Three proposed lower bounds for 8 electrons (7 up, 1 down) in a 2D trap

In the 2D continuum and in oscillator units, 8 electrons (7 up, 1 down) have H = Σ (pᵢ² + rᵢ²)/2 + Σ 6/rᵢⱼ, with 28 pairs. E is the lowest energy.
Test these claims.
(a) Use 1/r ≥ 3/(2·3.9) − r²/(2·3.9³). Each electron's 7 partners reduce its spring constant by 42/3.9³, and the terms rᵢ·rⱼ average to zero, so E ≥ 19·√(1 − 42/3.9³) + 252/3.9.
(b) The ground state without repulsion, at 19, has a mean rᵢⱼ² of 36/7. By Jensen's inequality E ≥ 19 + 168/√(36/7).
(c) The oscillator shells give at least 19, and by convexity the classical potential energy is at least 252/48^(1/3), so E ≥ 19 + 252/48^(1/3).

Final and intermediate bounds are rounded outwards (lower ones down, upper ones up) unless marked otherwise, with their coefficients rounded in the safe direction. The gap comes from the printed bounds.

1. A determinant. Fill the unit oscillator's orbitals, labelled by right and left circular quanta: (0,0) (1,0) (0,1) (2,0) (1,1) (0,2) (3,0) for spin up; (0,0) for spin down. The pair distribution follows from the form factors ⟨a|e^(ik·r)|b⟩, quoted without e^(−x/2), where x = k²/2. Each mode contributes the Laguerre polynomial Lₙ(y) on the diagonal, and the squared modulus (m!/n!)y^(n−m)[Lₘ^(n−m)(y)]² between m < n quanta, with y = x/2.
The diagonal form factors sum to 8 − 11x/2 + 7x²/8 − x³/48, whose square is 64 − 88x + 177x²/4 − 239x³/24 + 191x⁴/192 − 7x⁵/192 + x⁶/2304.
Exchange removes the sum of all squared moduli, 7 + 19x²/4 − x³ + 47x⁴/192 + x⁵/192 + x⁶/2304 (spin up) and 1 (spin down).
Halving the rest, Σ⟨e^(ik·rᵢⱼ)⟩ = (28 − 44x + 79x²/4 − 215x³/48 + 3x⁴/8 − x⁵/48)e^(−x). By Fourier transformation, xʲe^(−x) adds to ⟨rˢ⟩ the Gaussian's value times (−s/2)(1 − s/2)…(j − 1 − s/2).
In Σ⟨1/rᵢⱼ⟩ the powers of x count as 1, 1/2, 3/4, 15/8, … times √(π/2), which gives (28 − 22 + 237/16 − 1075/128 + 315/128 − 315/512)·√(π/2) ≤ 17.872.
No particle can lose a quantum, so the centre of mass is in its ground state, and the relative motion has the oscillator energy 11 + 7 = 18, half of it kinetic.

2. The upper bound. Stretching only the relative coordinates by t gives ⟨H⟩ ≤ 1 + 9/t² + 9t² + 107.24/t. At t = 1.87, E ≤ 92.40.

3. A bound that holds. 1/r is convex in r², so 1/r ≥ 3/(2d) − r²/(2d³) for any d > 0, which leaves a solvable oscillator. The sum of rᵢⱼ² is the particle number times the sum of squared distances from the centre of mass, so only the relative modes soften, to a frequency Ω. Here Ω² = 1 − 48/d³ and the constant is 252/d. Filling shells, the relative modes give at least 18Ω. At and near the optimized d:
d = 3.8: Ω = √(1 − 48/3.8³) ≥ 0.3538 and E ≥ 1 + 18·0.3538 + 252/3.8 ≥ 73.68
d = 4.8: Ω = √(1 − 48/4.8³) ≥ 0.7523 and E ≥ 1 + 18·0.7523 + 252/4.8 ≥ 67.04

4. The claims.
(a) comes to about 74.88, which the bounds here don't decide. The argument fails. Σ rᵢ·rⱼ over pairs can be as low as −Σ rᵢ²/2, which replaces 7 by 8 for the relative modes.
(b) comes to 93.08 (rounded down), and is false: the trial state lies at least 0.68 below it. Jensen's inequality needs the mean rᵢⱼ² of the interacting state, which is free to expand.
(c) comes to about 88.34, which the bounds here don't decide. The argument fails. Both numbers use the whole trap.

Result: 73.68 ≤ E ≤ 92.40. The gap is 25.5% of the trial energy's rise above the free level, 92.40 − 19 = 73.4.